Raising a lower bound one operator at a time: two lone pairs and two unpaired electrons of triplet glycolic acid

Triplet glycolic acid (C₂H₄O₃, SMILES OCC(=O)O, with its heavy atoms numbered from the left). We keep 6 electrons in 7 localized ROHF/6-31G orbitals of the triplet, and freeze the other 34. Filled in the mean field: 1 = sp(O1), 2 = p(O1). Half filled: 3 = p(O4), 4 = sp(C3). Empty: 5 = outer p(O1), 6 = outer sp(O1), 7 = outer π(C3–O4). Outer orbitals lie beyond the valence shells.

Let a_p and b_p remove an up and a down electron from orbital p, and E_pq = a_p†a_q + b_p†b_q. Then H = Σ h_pq E_pq + ½ Σ (pq|rs) (E_pq E_rs − δ_qr E_ps) is defined by these rounded integrals, with h_pq = h_qp and (pq|rs) = (qp|rs) = (rs|pq). Any others are set to zero. That can drop small repulsion integrals, apart from their mean field, which we add to h. With that and the rounding, this H is only a model of the active space. Energies are in millihartree.
h11 = −3305, h22 = −2976, h33 = −1700, h44 = −1499, h55 = −1475, h66 = −1486, h77 = −432, h13 = 35, h14 = 40, h15 = −39, h16 = 557, h23 = 69, h24 = 37, h25 = 528, h26 = 28, h34 = 2, h35 = −57, h36 = −35, h45 = −19, h46 = −44, h47 = 98, h56 = −10, h57 = −19, h67 = 63
(11|11) = 889, (11|22) = 705, (11|33) = 172, (11|44) = 181, (11|55) = 607, (11|66) = 726, (11|77) = 166, (22|22) = 752, (22|33) = 185, (22|44) = 197, (22|55) = 640, (22|66) = 596, (22|77) = 177, (33|33) = 729, (33|44) = 360, (33|55) = 179, (33|66) = 165, (33|77) = 431, (44|44) = 573, (44|55) = 190, (44|66) = 173, (44|77) = 384, (55|55) = 584, (55|66) = 539, (55|77) = 173, (66|66) = 646, (66|77) = 160, (77|77) = 385
(12|12) = 91, (15|15) = 29, (16|16) = 163, (25|25) = 149, (26|26) = 28, (37|37) = 10, (47|47) = 47, (56|56) = 54
(11|13) = −22, (11|14) = −24, (11|15) = 15, (11|16) = −220, (11|23) = −41, (11|24) = −15, (11|25) = −180, (11|26) = −9, (11|34) = 8, (11|35) = 17, (11|36) = 9, (11|46) = 11, (11|57) = 12, (11|67) = −40, (22|13) = −14, (22|14) = −15, (22|15) = 12, (22|16) = −167, (22|23) = −42, (22|24) = −15, (22|25) = −194, (22|26) = −10, (22|34) = 8, (22|35) = 19, (22|36) = 8, (22|45) = 9, (22|46) = 10, (22|47) = −9, (22|57) = 11, (22|67) = −29, (33|13) = 14, (33|16) = −8, (33|23) = 36, (33|37) = −18, (33|47) = −82, (33|67) = 17, (44|14) = 14, (44|16) = −10, (44|23) = 10, (44|24) = 8, (44|47) = −62, (44|67) = 17, (55|12) = −11, (55|13) = −11, (55|14) = −12, (55|15) = 11, (55|16) = −131, (55|23) = −34, (55|24) = −12, (55|25) = −147, (55|26) = −8, (55|35) = 15, (55|46) = 8, (55|47) = −8, (55|57) = 11, (55|67) = −26, (66|13) = −18, (66|14) = −20, (66|15) = 9, (66|16) = −150, (66|23) = −33, (66|24) = −12, (66|25) = −133, (66|35) = 13, (66|46) = 8, (66|57) = 10, (66|67) = −36, (77|14) = 8, (77|23) = 17, (77|37) = −8, (77|47) = −39, (77|67) = 15
(12|13) = −8, (12|15) = −26, (12|26) = −14, (12|56) = 61, (15|16) = −9, (15|25) = −10, (15|26) = 26, (15|56) = −10, (16|17) = −10, (16|23) = 13, (16|25) = 114, (16|26) = 8, (16|35) = −10, (16|46) = −9, (16|67) = 8, (23|25) = 16, (25|35) = −12, (25|67) = 8

E₀ is the lowest energy of this finite-basis H for 6 electrons with total spin 1. ⟨H⟩ is linear in the moments γ_pq = ⟨E_pq⟩ and Γ(pq|rs) = ⟨E_pq E_rs⟩ − δ_qr γ_ps, the spin-free one- and two-electron reduced density matrices (RDMs). As H is real, we can take the state to be real, with γ_pq = γ_qp and Γ(pq|rs) = Γ(rs|pq) = Γ(qp|sr). Minimizing ⟨H⟩ over all values of the moments that meet a chosen set of necessary conditions is a semidefinite program, and gives a lower bound (the variational 2-RDM method, or bootstrap).

Our operators are the excitations E_pq, the triplet excitations M_pq = √6 b_p†a_q, the singlet pairs S_pq = b_q a_p + b_p a_q, the triplet pairs T_pq = √6 a_q a_p, the hole pairs S† and T†, and c_p = √2 a_p and c†. The square roots only clear fractions. Averaging a state over all directions of its spin leaves γ and Γ unchanged, so we always do so, for trial states too. Then γ and Γ determine the averages of our operators' products. Normal ordering gives
⟨E_pq†E_rs⟩ = δ_pr γ_qs + Γ(qp|rs)
⟨M_pq†M_rs⟩ = 3δ_pr γ_qs − Γ(qp|rs) − 2Γ(qs|rp)
⟨S_pq†S_rs⟩ = Γ(pr|qs) + Γ(ps|qr)
⟨T_pq†T_rs⟩ = Γ(pr|qs) − Γ(ps|qr)
For holes, add 2δ_pq w_rs + 2δ_rs w_pq − δ_ps w_rq − δ_rq w_ps to each Γ(pq|rs), where w = δ − γ.

The N-representability conditions that we impose are:
- Sum rules, two for the number of electrons and one for the total spin: Σ γ_pp = 6, Σ_r Γ(pq|rr) = 5γ_pq and Σ Γ(pq|qp) = −10.
- Box bounds: 0 ≤ γ_pp ≤ 2, 0 ≤ Γ(pp|qq) ≤ 4, and any other γ is within ±1 and Γ within ±2.
- ⟨A†A⟩ ≥ 0 for each single operator A above.
- The square O†O has ⟨O†O⟩ ≥ 0 for every real combination O of the operators in a chosen basis, so that their moment matrix ⟨A†B⟩ is positive semidefinite. It has a block for each type of operator, and the constant 1 counts as type E. Complete blocks give the P (S, T), Q (S†, T†) and G (E, M) conditions.

This H is small enough to diagonalize, so we do that first. To make a trial state, we take the main kets of the exact lowest state, and optimize and round their amplitudes. This trial state, which we don't normalize, gives an upper bound. In its kets, pq creates the singlet pair a_p†b_q† + a_q†b_p†, pp creates a_p†b_p†, and a lone p creates a_p†.
ψ = 500|11 22 3 4⟩ − 27|11 55 3 4⟩ − 25|22 66 3 4⟩ − 12|16 25 3 4⟩ + 6|12 56 3 4⟩ − 5|11 66 3 4⟩ − 5|22 55 3 4⟩ − 4|11 33 4 5⟩ + 3|16 33 2 4⟩ + 3|55 66 3 4⟩ − 2|11 55 2 4⟩ − 2|12 55 3 4⟩ + 2|16 22 3 4⟩ − 2|16 22 4 5⟩ + 2|22 67 3 4⟩ + |12 66 3 4⟩ + |22 56 3 4⟩
Its energy is U ≈ −9682.612, and its correlation energy, counted from its first ket, is 31. The orbitals hold 1.99, 1.99, 1.00, 1.00, 0.01, 0.01 and 0.00 electrons. By the gap we mean U minus the lower bound, and by a gain or loss a rise or fall of the lower bound. We also solve with complete blocks beforehand, and use that bound and E₀ to judge our progress and decide when to stop.

We start from 163 operators, and add 5 by a quick search that, after each solve, takes the candidate with the highest estimated gain per operator. That gives this basis:
Complete blocks: c, c†
Block E: all but E31, E32, E34, E37, E43, E53, E63 and E73
Block M: all but M13, M23, M31, M32, M34, M35, M36, M37, M43, M53, M63 and M73
Block S: all but S13, S23, S34, S35 and S36
Block S†: all but S13†, S23†, S34†, S35†, S36† and S37†
Block T: all but T13, T23, T34, T35, T36 and T37
Block T†: all but T13†, T23†, T34†, T35†, T36† and T37†
The bound is then −9761.4.

At each step we look for single operators or small groups that would rule out the current minimizer, and shortlist them, mainly by cheap estimates that use ψ. We try each candidate by solving again, and keep the one that raises the bound most per operator. Those that we show or work through are picked afterwards: the winner, and a sample that favours large gains and violations. Choices are made before rounding, and ties or very near ties are broken arbitrarily. Gains, losses and computed bounds follow from the rounded gaps, so a very small gain or loss shows as zero. Moments, matrix entries, weights and other diagnostics are each rounded from unrounded values, so they can disagree in the last digits, or show as zero when small. Numbers are computed in floating point unless they are called proved. Proved bounds are rounded outwards, and the windows between them come from the printed numbers, as do percentages. By the minimizer we mean the optimal moments, taken near their analytic centre if they aren't unique.

The dual solution is a certificate: it writes ⟨H⟩ as the bound plus nonnegative terms, such as weighted squares. A term's slack is its value in ψ, so the slacks add up to the gap and show where the bound, or ψ, falls short. In a tight certificate, an operator's square can therefore have a large weight only if the operator nearly annihilates ψ. A certificate's split into squares isn't unique, so squares that we quote in different places can come from different splits.

Step 1. The gap is 78.8. We try 25 candidates, and show 11.
Slack in each block or other part of the certificate, leaving out any that rounds to zero: box bounds 64, single operators 1, E 9, S† 1, c 3, c† 1.
Terms with most slack, taking at most one from each block: 16(2 + Γ(11|34)) has 32; 16(2 + Γ(22|34)) has 32.
(a) The minimizer has Γ(22|34) = −2 (0.00 in ψ; coefficient 16 in ⟨H⟩, counting every term with this moment), γ22 = 1.98, γ44 = 1.00, Γ(22|22) = 1.97 and Γ(34|43) = −1.00. For O = E34 + 0.4 E22,
⟨O†O⟩ = [γ44 + Γ(34|43)] + 0.16[γ22 + Γ(22|22)] + 0.8Γ(22|34) = 0.00 + 0.63 − 1.60 = −0.97, against 0.64 in ψ.
Adding E34 would constrain Γ(11|34) and Γ(22|34), whose box-bound terms have slack 32 + 32 = 64. It gains 58.0.
(b) The minimizer has γ33 = 1.00. For O = E43 + 0.4 E22,
⟨O†O⟩ = [γ33 + Γ(34|43)] + 0.16[γ22 + Γ(22|22)] + 0.8Γ(22|34) = 0.00 + 0.63 − 1.60 = −0.97, against 0.64 in ψ.
Adding E43 would constrain Γ(11|34) and Γ(22|34), whose box-bound terms have slack 32 + 32 = 64. It gains 57.3.
Gains from other candidates: E32 → 3.3; M31 → 0.6; M32 → 1.9; M34 and M43 → 20.9; M36 → 0.6; S13 → 0.6; S23 → 0.2; S34† → 0.0; T13 → 0.1.
We keep E34, which moves an electron from sp(C3) to p(O4).

If a square averages to −v at the minimizer, forcing it up to zero should raise the bound by about kv²/2, where k is its stiffness. A new operator often gains more than that, since it allows other squares too. One extra solve gives the stiffness of every square: 1/k = gᵀ(∇²Φ)⁻¹g, where g is the gradient of that average with respect to the independent moments, and Φ = −μ Σ log det is the interior-point solver's barrier, summed over the blocks and scalar inequalities, at the central path's point with μ = gap/200. These estimates can be a poor guide, so we leave them out at steps where box bounds account for much of the gap.

Step 2. The gap is 20.76. We try 24 candidates, and show 9.
Slack by part: single operators 0.1, E 18.9, M 0.4, S 0.6, S† 0.7, T 0.1.
Terms with most slack: the square of E34 + 0.23 E11 + 0.21 E22 − 0.6 + … with weight 137 has 8.
(a) The minimizer has Γ(34|44) = −0.24 (0.00 in ψ; coefficient 0 in ⟨H⟩), γ34 = −0.24 (0.00 in ψ; coefficient 4 in ⟨H⟩), γ33 = 1.01, γ44 = 1.01, Γ(33|33) = 0.01, Γ(33|34) = 0.00, Γ(33|44) = 1.01, Γ(34|43) = −0.95 and Γ(44|44) = 0.01. For O = E43 + 0.8 E44 − 0.6 E33,
⟨O†O⟩ = [γ33 + Γ(34|43)] + 0.64[γ44 + Γ(44|44)] + 0.36[γ33 + Γ(33|33)] + 1.6[γ34 + Γ(34|44)] − 1.2Γ(33|34) − 0.96Γ(33|44) = 0.06 + 0.65 + 0.37 − 0.77 + 0.00 − 0.97 = −0.66, against 0.040 in ψ.
Adding E43 would give the enlarged matrix the lowest eigenvalue −0.34, whose eigenvector's square has stiffness 190, which suggests a gain of 11. It gains 9.60.
(b) The minimizer has Γ(22|35) = 0.026 (0.000 in ψ; coefficient 38 in ⟨H⟩) and Γ(23|52) = 0.011 (0.000 in ψ; coefficient 32 in ⟨H⟩). For A = M35 and B = M22,
⟨A†A⟩ = 3γ55 − 2Γ(33|55) − Γ(35|53) = 0.032
⟨A†B⟩ = −Γ(22|35) − 2Γ(23|52) = −0.0472, ⟨B†B⟩ = 3γ22 − 3Γ(22|22) = 0.053
So O = A + 0.8B has ⟨O†O⟩ = −0.010, against 0.022 in ψ.
Adding M35 would give eigenvalue −0.018 and stiffness 19, so we expect less than 0.01. It gains 0.27.
(c) The minimizer has γ34 = −0.24 (0.00 in ψ; coefficient 4 in ⟨H⟩). For A = S33† and B = S34†,
⟨A†A⟩ = 4 − 4γ33 + 2Γ(33|33) = 0.00
⟨A†B⟩ = −2γ34 + 2Γ(33|34) = 0.48, ⟨B†B⟩ = 2 − γ33 − γ44 + Γ(33|44) + Γ(34|43) = 0.05
So O = A − B has ⟨O†O⟩ = −0.91, against less than 0.001 in ψ.
Adding S34† would give eigenvalue −0.46 and stiffness 130, so we expect 14. It gains 9.65.
Gains from other candidates: M23 → 1.27; M32 → 1.12; S34 → 9.53; S35 → 0.65; S36 → 0.42; S36† → 0.41.
We keep S34†, which puts a singlet pair into p(O4) and sp(C3).

Step 3. The gap is 11.11. We try 24 candidates, and show 12.
Terms with most slack: the square of E23 − 0.78 E11 − 0.76 E35 + 3.09 + … with weight 110 has 6.3.
(a) The minimizer has Γ(23|25) = −0.198 (−0.01 in ψ; coefficient 32 in ⟨H⟩), γ22 = 1.98, γ55 = 0.015, Γ(23|32) = −0.97, Γ(23|52) = −0.06, Γ(25|25) = −0.14 and Γ(25|52) = 0.004. For O = E25 + 0.2 E32 + 0.1 E52,
⟨O†O⟩ = [γ55 + Γ(25|52)] + 0.04[γ22 + Γ(23|32)] + 0.01[γ22 + Γ(25|52)] + 0.4Γ(23|25) + 0.2Γ(25|25) + 0.04Γ(23|52) = 0.019 + 0.040 + 0.020 − 0.079 − 0.028 − 0.002 = −0.030, against 0.048 in ψ.
Adding E32 would give eigenvalue −0.062 and stiffness 340, so we expect 0.65. It gains 3.13.
(b) The minimizer has Γ(23|34) = 0.031 (0.000 in ψ; coefficient 0 in ⟨H⟩). For A = S34† and B = S23†,
⟨A†A⟩ = 2 − γ33 − γ44 + Γ(33|44) + Γ(34|43) = 0.001
⟨A†B⟩ = −γ24 + Γ(23|34) + Γ(24|33) = 0.031, ⟨B†B⟩ = 2 − γ22 − γ33 + Γ(22|33) + Γ(23|32) = 0.036
So O = A − 0.6B has ⟨O†O⟩ = −0.023, against 0.0019 in ψ.
Adding S23† would give eigenvalue −0.028 and stiffness 4.0, so we expect less than 0.01. It gains 0.10.
Gains from other candidates: E31 → 0.08; E43 → 0.23; E53 → 0.67; M32 → 1.49; M35 → 2.04; M36 → 0.86; M53 → 0.20; M63 → 0.08; S34 → 0.16; S35† → 1.01.
We keep E32, which moves an electron from p(O1) to p(O4).

Step 4. The gap is 7.98. We try 29 candidates, and show 8.
Slack by part: single operators 1.1, E 5.9, M 0.3, S 0.3, S† 0.2, T 0.2.
Terms with most slack: the square of E35 − 0.64 E25 − 0.58 E16 − 1.4 + … with weight 103 has 4.0; the square of T35 with weight 59 has 0.9.
The off-diagonal moments that lower the minimizer's energy most, relative to ψ, are Γ(25|35) = 0.18 (0.00 in ψ; coefficient −24 in ⟨H⟩), Γ(11|25) = 0.011 (0.000 in ψ; coefficient −360 in ⟨H⟩), Γ(25|25) = −0.134 (−0.108 in ψ; coefficient 149 in ⟨H⟩) and Γ(16|35) = 0.15 (0.01 in ψ; coefficient −20 in ⟨H⟩).
The minimizer has Γ(25|35) = 0.183 (0.00 in ψ; coefficient −24 in ⟨H⟩), γ33 = 1.00, γ55 = 0.015, Γ(22|55) = 0.004, Γ(25|52) = 0.004, Γ(33|55) = 0.01 and Γ(35|53) = 0.01. For O = M25 + 0.2 M53,
⟨O†O⟩ = [3γ55 − 2Γ(22|55) − Γ(25|52)] + 0.04[3γ33 − 2Γ(33|55) − Γ(35|53)] − 1.2Γ(25|35) = 0.033 + 0.119 − 0.220 = −0.068, against 0.13 in ψ.
Adding M53 would give eigenvalue −0.11 and stiffness 160, so we expect 1.0. It gains 2.04.
Other candidates:
add | lowest eigenvector of the enlarged matrix | eigenvalue −v | eigenvector's square in ψ | k | kv²/2 | gain
E53 | 0.7 E25 + 0.6 E16 − 0.2 E53 + 0.1 E56 + … | −0.053 | 0.044 | 3100 | 4.4 | 5.20
M32 | 0.7 M26 − 0.6 M25 − 0.3 M15 + 0.04 M32 + … | −0.0037 | 0.0044 | 2500 | 0.02 | 0.05
M35 | 0.8 M35 − 0.5 M25 − 0.3 M16 + 0.1 M52 + … | −0.12 | 0.050 | 0.36 | <0.01 | 2.40
S23 | 0.9 S55 − 0.3 S23 + 0.07 S26 + 0.07 S22 + … | −0.12 | 0.10 | 130 | 0.94 | 1.73
S36 | 0.7 S36 + 0.5 S15 − 0.3 S66 − 0.2 S67 + … | −0.026 | 0.0044 | 0.23 | <0.01 | 0.88
S13† | 0.7 S13† − 0.6 S34† − 0.2 S12† + 0.1 S14† + … | −0.053 | 0.0088 | 3.0 | <0.01 | 0.33
S35† | 0.7 S22† + 0.5 S12† + 0.3 S33† + 0.07 S35† + … | −0.0037 | 0.0038 | 4000 | 0.03 | 0.05
We keep E53, which moves an electron from p(O4) to outer p(O1).

Step 5. The gap is 2.779. We try 25 candidates, and show 9.
Terms with most slack: the square of E25 + 0.79 E16 − 0.78 E11 + 2.96 + … with weight 203 has 0.5; the square of T26 + 0.93 T15 − 0.58 T25 + 0.48 T27 + … with weight 49 has 0.16; the square of M16 + 0.79 M25 + 0.43 M67 − 0.32 M66 + … with weight 81 has 0.11.
(a) The minimizer has Γ(13|34) = 0.09 (0.00 in ψ; coefficient 0 in ⟨H⟩). For A = S13† and B = S34†,
⟨A†A⟩ = 2 − γ11 − γ33 + Γ(11|33) + Γ(13|31) = 0.01
⟨A†B⟩ = −γ14 + Γ(13|34) + Γ(14|33) = 0.09, ⟨B†B⟩ = 2 − γ33 − γ44 + Γ(33|44) + Γ(34|43) = 0.01
So O = A − B has ⟨O†O⟩ = −0.16, against 0.005 in ψ.
Adding S13† would give eigenvalue −0.085 and stiffness 2.0, so we expect 0.007. It gains 0.245.
(b) The minimizer has Γ(22|23) = 0.025 (0.000 in ψ; coefficient −84 in ⟨H⟩). For A = S22†, B = S23† and C = S55†,
⟨A†A⟩ = 4 − 4γ22 + 2Γ(22|22) = 0.015
⟨A†B⟩ = −2γ23 + 2Γ(22|23) = 0.019, ⟨B†B⟩ = 2 − γ22 − γ33 + Γ(22|33) + Γ(23|32) = 0.017
⟨A†C⟩ = 2Γ(25|25) = −0.24, ⟨B†C⟩ = 2Γ(25|35) = 0.03, ⟨C†C⟩ = 4 − 4γ55 + 2Γ(55|55) = 3.97
So O = A − 0.7B + 0.07C has ⟨O†O⟩ = −0.020, against 0.0040 in ψ.
Adding S23† would give eigenvalue −0.026 and stiffness 12, so we expect 0.004. It gains 0.385.
(c) The minimizer has Γ(36|44) = 0.013 (0.000 in ψ; coefficient 0 in ⟨H⟩) and Γ(46|64) = −0.010 (−0.005 in ψ; coefficient 0 in ⟨H⟩). For A = S46 and B = S34,
⟨A†A⟩ = Γ(44|66) + Γ(46|64) = 0.0005
⟨A†B⟩ = Γ(34|46) + Γ(36|44) = 0.0117, ⟨B†B⟩ = Γ(33|44) + Γ(34|43) = 0.017
So O = A − 0.5B has ⟨O†O⟩ = −0.0070, against 0.0047 in ψ.
Adding S34 would give eigenvalue −0.011 and stiffness 39, so we expect 0.002. It gains 0.028.
Gains from other candidates: E43 → 0.154; M36 → 0.154; S23 → 0.012; S35† → 0.054; T13† and T23† → 0.046; T23† → 0.009.
We keep S23†, which puts a singlet pair into p(O1) and p(O4). Since S23† puts an electron into the nearly full p(O1), it nearly annihilates ψ, and its square averages to only 0.0051 there. The new certificate has S23† in the square of S33† + 0.56 S23† + 0.36 S24† − 0.22 S11† + …, with weight 31, and its cross terms with S23† supply 68 of the coefficient 72 of Γ(23|33) in ⟨H⟩.

Step 6. The gap is 2.394. We try 26 candidates, and show 9.
(a) The minimizer has Γ(23|25) = −0.025 (−0.008 in ψ; coefficient 32 in ⟨H⟩). For A = S22†, B = S55† and C = S35†,
⟨A†A⟩ = 4 − 4γ22 + 2Γ(22|22) = 0.0141
⟨A†B⟩ = 2Γ(25|25) = −0.231, ⟨B†B⟩ = 4 − 4γ55 + 2Γ(55|55) = 3.97
⟨A†C⟩ = 2Γ(23|25) = −0.050, ⟨B†C⟩ = −2γ35 + 2Γ(35|55) = 0.00, ⟨C†C⟩ = 2 − γ33 − γ55 + Γ(33|55) + Γ(35|53) = 0.99
So O = A + 0.06B + 0.05C has ⟨O†O⟩ = −0.0019, against 0.0017 in ψ.
Adding S35† would give eigenvalue −0.0031 and stiffness 5900, so we expect 0.028. It gains 0.073.
(b) The minimizer has Γ(34|55) = 0.010 (0.000 in ψ; coefficient 0 in ⟨H⟩) and Γ(35|55) = 0.0038 (0.0004 in ψ; coefficient 30 in ⟨H⟩). For A = M35, B = M55, C = M45 and D = M65,
⟨A†A⟩ = 3γ55 − 2Γ(33|55) − Γ(35|53) = 0.0256
⟨A†B⟩ = −3Γ(35|55) = −0.0114, ⟨B†B⟩ = 3γ55 − 3Γ(55|55) = 0.011
⟨A†C⟩ = −2Γ(34|55) − Γ(35|54) = −0.0193, ⟨B†C⟩ = −3Γ(45|55) = −0.0011, ⟨C†C⟩ = 3γ55 − 2Γ(44|55) − Γ(45|54) = 0.023
⟨A†D⟩ = −Γ(35|56) − 2Γ(36|55) = −0.0140, ⟨B†D⟩ = −3Γ(55|56) = 0.001, ⟨C†D⟩ = −Γ(45|56) − 2Γ(46|55) = 0.000, ⟨D†D⟩ = 3γ55 − 2Γ(55|66) − Γ(56|65) = 0.022
So O = A + 0.8B + 0.7C + 0.5D has ⟨O†O⟩ = −0.010, against 0.035 in ψ.
Adding M35 would give eigenvalue −0.012 and stiffness 0.30, so we expect less than 0.001. It gains 0.064.
Gains from other candidates: E43 → 0.182; M32 → 0.050; M36 → 0.194; S35 → 0.159; S36 → 0.333; S13† → 0.266; T23† → 0.005.
We keep S36, which takes a singlet pair from p(O4) and outer sp(O1). Since S36 takes an electron from the nearly empty outer sp(O1), it nearly annihilates ψ, and its square averages to only 0.0047 there. The new certificate has S36 in the square of S36 − 0.9 S46 − 0.49 S66 + 0.36 S15 + …, with weight 10.

Step 7. The gap is 2.061. We try 24 candidates.
As a check, we then solve for each operator not yet in block E, with these gains: E31 → 0.024; E37 → 0.024; E43 → 0.084; E63 → 0.029; E73 → 0.000.
And for each not yet in block M: M13 → 0.013; M23 → 0.065; M31 → 0.014; M32 → 0.051; M34 → 0.000; M35 → 0.058; M36 → 0.046; M37 → 0.020; M43 → 0.000; M53 → 0.014; M63 → 0.025; M73 → 0.000.
And for each not yet in block S: S13 → 0.006; S23 → 0.015; S34 → 0.044; S35 → 0.146.
And for each not yet in block S†: S13† → 0.086; S35† → 0.064; S36† → 0.025; S37† → 0.000.
And for each not yet in block T: T13 → 0.010; T23 → 0.002; T34 → 0.000; T35 → 0.012; T36 → 0.035; T37 → 0.024.
And for each not yet in block T†: T13† → 0.000; T23† → 0.008; T34† → 0.000; T35† → 0.000; T36† → 0.000; T37† → 0.000.
The best of these is also the best of our candidates. We keep S35, which takes a singlet pair from p(O4) and outer p(O1).

Step 8. The gap is 1.915. We try 25 candidates, and show 13.
Terms with most slack: the square of E25 + 0.57 E16 − 0.15 E11 + 0.4 + … with weight 472 has 0.35; the square of T26 + 0.93 T15 + 0.73 T27 − 0.73 T25 + … with weight 38 has 0.11.
(a) The minimizer has Γ(13|34) = −0.028 (0.000 in ψ; coefficient 0 in ⟨H⟩). For A = S13† and B = S34†,
⟨A†A⟩ = 2 − γ11 − γ33 + Γ(11|33) + Γ(13|31) = 0.004
⟨A†B⟩ = −γ14 + Γ(13|34) + Γ(14|33) = −0.028, ⟨B†B⟩ = 2 − γ33 − γ44 + Γ(33|44) + Γ(34|43) = 0.012
So O = A + 0.9B has ⟨O†O⟩ = −0.037, against 0.0048 in ψ.
Adding S13† would give eigenvalue −0.028 and stiffness 2.4, so we expect 0.001. It gains 0.072.
(b) The minimizer has Γ(13|66) = −0.0023 (0.0000 in ψ; coefficient −36 in ⟨H⟩) and Γ(34|66) = 0.007 (0.000 in ψ; coefficient 0 in ⟨H⟩). For A = T16, B = T36 and C = T46,
⟨A†A⟩ = Γ(11|66) − Γ(16|61) = 0.0002
⟨A†B⟩ = Γ(13|66) − Γ(16|63) = −0.0035, ⟨B†B⟩ = Γ(33|66) − Γ(36|63) = 0.012
⟨A†C⟩ = Γ(14|66) − Γ(16|64) = 0.0003, ⟨B†C⟩ = Γ(34|66) − Γ(36|64) = 0.0110, ⟨C†C⟩ = Γ(44|66) − Γ(46|64) = 0.017
So O = A + 0.5B − 0.3C has ⟨O†O⟩ = −0.0023, against 0.0063 in ψ.
Adding T36 would give eigenvalue −0.0039 and stiffness 1800, so we expect 0.014. It gains 0.028.
Gains from other candidates: E43 → 0.068; E63 → 0.028; M13 → 0.035; M32 → 0.050; S13 → 0.010; S23 → 0.021; S34 → 0.046; S35† → 0.061; S36† → 0.022; T35 → 0.012; T37 → 0.025.
We keep S13†, which puts a singlet pair into sp(O1) and p(O4). The new certificate has S13† in the square of S33† + 0.74 S13† − 0.54 S12† + 0.48 S14† + …, with weight 10, and its cross terms with S13† supply −8.1 of the coefficient −16 of Γ(12|31) in ⟨H⟩.

Step 9. The gap is 1.843. We try 25 candidates, and show 11.
Slack by part: E 1.14, M 0.15, S 0.21, S† 0.19, T 0.15.
(a) The minimizer has Γ(37|74) = −0.0010 (0.0000 in ψ; coefficient 0 in ⟨H⟩) and Γ(34|77) = 0.0010 (0.0000 in ψ; coefficient 0 in ⟨H⟩). For A = T37 and B = T47,
⟨A†A⟩ = Γ(33|77) − Γ(37|73) = 0
⟨A†B⟩ = Γ(34|77) − Γ(37|74) = 0.0020, ⟨B†B⟩ = Γ(44|77) − Γ(47|74) = 0.0001
So O = A − B has ⟨O†O⟩ = −0.0039, against 0.00010 in ψ.
Adding T37 would give eigenvalue −0.0024 and stiffness 7200, so we expect 0.021. It gains 0.038.
(b) The minimizer has γ36 = 0.010 (0.000 in ψ; coefficient −70 in ⟨H⟩) and Γ(46|64) = −0.009 (−0.005 in ψ; coefficient 0 in ⟨H⟩). For A = E46 and B = E43,
⟨A†A⟩ = γ66 + Γ(46|64) = 0.0009
⟨A†B⟩ = γ36 + Γ(34|46) = 0.0111, ⟨B†B⟩ = γ33 + Γ(34|43) = 0.020
So O = A − 0.5B has ⟨O†O⟩ = −0.0052, against 0.0047 in ψ.
Adding E43 would give eigenvalue −0.0091 and stiffness 52, so we expect 0.002. It gains 0.087.
(c) The minimizer has Γ(34|44) = −0.005 (0.000 in ψ; coefficient 0 in ⟨H⟩) and Γ(36|44) = 0.010 (0.000 in ψ; coefficient 0 in ⟨H⟩). For A = S44, B = S46 and C = S34,
⟨A†A⟩ = 2Γ(44|44) = 0.002
⟨A†B⟩ = 2Γ(44|46) = 0.000, ⟨B†B⟩ = Γ(44|66) + Γ(46|64) = 0.001
⟨A†C⟩ = 2Γ(34|44) = −0.011, ⟨B†C⟩ = Γ(34|46) + Γ(36|44) = 0.011, ⟨C†C⟩ = Γ(33|44) + Γ(34|43) = 0.018
So O = A − B + 0.8C has ⟨O†O⟩ = −0.021, against 0.0048 in ψ.
Adding S34 would give eigenvalue −0.013 and stiffness 37, so we expect 0.003. It gains 0.059.
Gains from other candidates: E31 → 0.018; E63 → 0.053; M32 → 0.047; M37 → 0.033; S13 and S23 → 0.040; S23 → 0.018; S35† → 0.064; S36† → 0.027.
We keep E43, which moves an electron from p(O4) to sp(C3).

Step 10. The gap is 1.756. We try 27 candidates, and show 7.
add | eigenvector | −v | in ψ | k | kv²/2 | gain
E63 | 0.6 E15 + 0.6 E26 + 0.4 E16 + 0.08 E63 + … | −0.0065 | 0.0069 | 1100 | 0.023 | 0.058
M13 | 0.7 M25 + 0.6 M13 + 0.3 M16 + 0.2 M11 + … | −0.0085 | 0.0061 | 910 | 0.033 | 0.041
M23 | 0.7 M26 − 0.5 M23 − 0.3 M25 − 0.2 M11 + … | −0.0047 | 0.0056 | 1100 | 0.012 | 0.028
M63 | 0.8 M26 + 0.6 M16 + 0.1 M25 − 0.06 M63 + … | −0.010 | 0.011 | 290 | 0.015 | 0.036
S34 | 0.6 S34 + 0.6 S66 − 0.3 S55 + 0.2 S33 + … | −0.013 | 0.0008 | 11 | 0.001 | 0.008
S35† | 0.9 S22† + 0.3 S12† + 0.2 S23† + 0.06 S35† + … | −0.0031 | 0.0025 | 6400 | 0.031 | 0.065
T23† | 0.8 T12† + 0.3 T23† + 0.3 T26† + 0.2 T25† + … | −0.00058 | 0.0020 | 3500 | 0.001 | 0.001
We keep S35†, which puts a singlet pair into p(O4) and outer p(O1).

Step 11. The gap is 1.691. We try 27 candidates, and show 10.
add | eigenvector | −v | in ψ | k | kv²/2 | gain
E63 | 0.6 E15 + 0.6 E26 + 0.4 E16 + 0.08 E63 + … | −0.0065 | 0.0069 | 1100 | 0.023 | 0.056
M13 | 0.7 M25 + 0.5 M13 + 0.3 M16 + 0.2 M11 + … | −0.0073 | 0.0060 | 990 | 0.026 | 0.036
M36 | 0.6 M16 + 0.5 M36 + 0.5 M25 + 0.3 M66 + … | −0.0029 | 0.0054 | 1500 | 0.006 | 0.015
M53 | 0.8 M16 − 0.5 M15 − 0.3 M25 − 0.04 M53 + … | −0.0035 | 0.0066 | 840 | 0.005 | 0.011
M63 | 0.7 M26 + 0.6 M16 + 0.1 M15 − 0.06 M63 + … | −0.010 | 0.011 | 280 | 0.014 | 0.034
S13, S23 | 0.8 S66 − 0.4 S55 + 0.2 S56 + 0.2 S35 + … | −0.017 | 0.018 | 170 | 0.025 | 0.055
S23 | 0.8 S66 + 0.4 S35 − 0.3 S55 + 0.1 S23 + … | −0.010 | 0.011 | 270 | 0.014 | 0.027
S34 | 0.6 S66 + 0.6 S34 − 0.2 S67 + 0.2 S33 + … | −0.014 | 0.0007 | 10 | 0.001 | 0.008
T35, T36 | 0.4 T16 + 0.4 T56 + 0.4 T35 − 0.4 T25 + … | −0.0026 | 0.0045 | 2100 | 0.007 | 0.023
T37 | 0.7 T37 − 0.6 T47 + 0.4 T27 − 0.2 T16 + … | −0.0020 | 0.00014 | 9100 | 0.018 | 0.033
We keep E63, which moves an electron from p(O4) to outer sp(O1).

With 11 operators added, the bound is −9684.247 and the gap is 1.635. We stop here, because little is left to gain in this way.

To judge what completing one block would gain, we can add up kv²/2 over the negative eigenvectors that it would have at the last minimizer:
block | lowest eigenvalue | Σ kv²/2 | gain
E | −0.0025 | 0.010 | 0.068
M | −0.010 | 0.095 | 0.183
S | −0.011 | 0.002 | 0.054
S† | −0.0043 | 0.007 | 0.026
T | −0.0032 | 0.025 | 0.077
T† | −0.00082 | 0.001 | 0.001
Completing every block, which gives all of P, Q and G, would leave a gap of 1.270. Adding the T1 and T2 conditions as well, ⟨O†O + OO†⟩ ≥ 0 for every cubic O, would leave 0.225.

The sum-of-squares certificate for the conditions that we chose, rounded to rational numbers and verified in exact arithmetic, proves E₀ ≥ −9684.247. These are some of its main squares:
weight | operator | slack
657 | E16 + 0.34 E25 − 0.25 E11 + 0.89 + … | 0.17
466 | E25 − 0.2 E11 − 0.19 E22 + 0.76 + … | 0.21
422 | E11 + 0.96 E66 + 0.82 E22 − 3.75 + … | 0.11
146 | E65 + 0.93 E12 − 0.45 E56 − 0.36 E21 + … | 0.09
92 | M16 + 0.84 M25 − 0.19 M77 + 0.13 M67 + … | 0.07
76 | S11† + 0.63 S22† + 0.13 S12† − 0.1 S25† + … | 0.03
The sum E11 + E66 counts the electrons in sp(O1) and outer sp(O1) together, and that number fluctuates much less than its parts: its variance is 0.00087 in ψ, against 0.015 for E11 alone.

With the trial state, we have proved −9684.247 ≤ E₀ ≤ −9682.611, a window of 1.636, or 5.3% of ψ's correlation energy. Our earlier diagonalization gave E₀ ≈ −9682.785, so the lower bound is off by 1.462 and the upper by 0.174.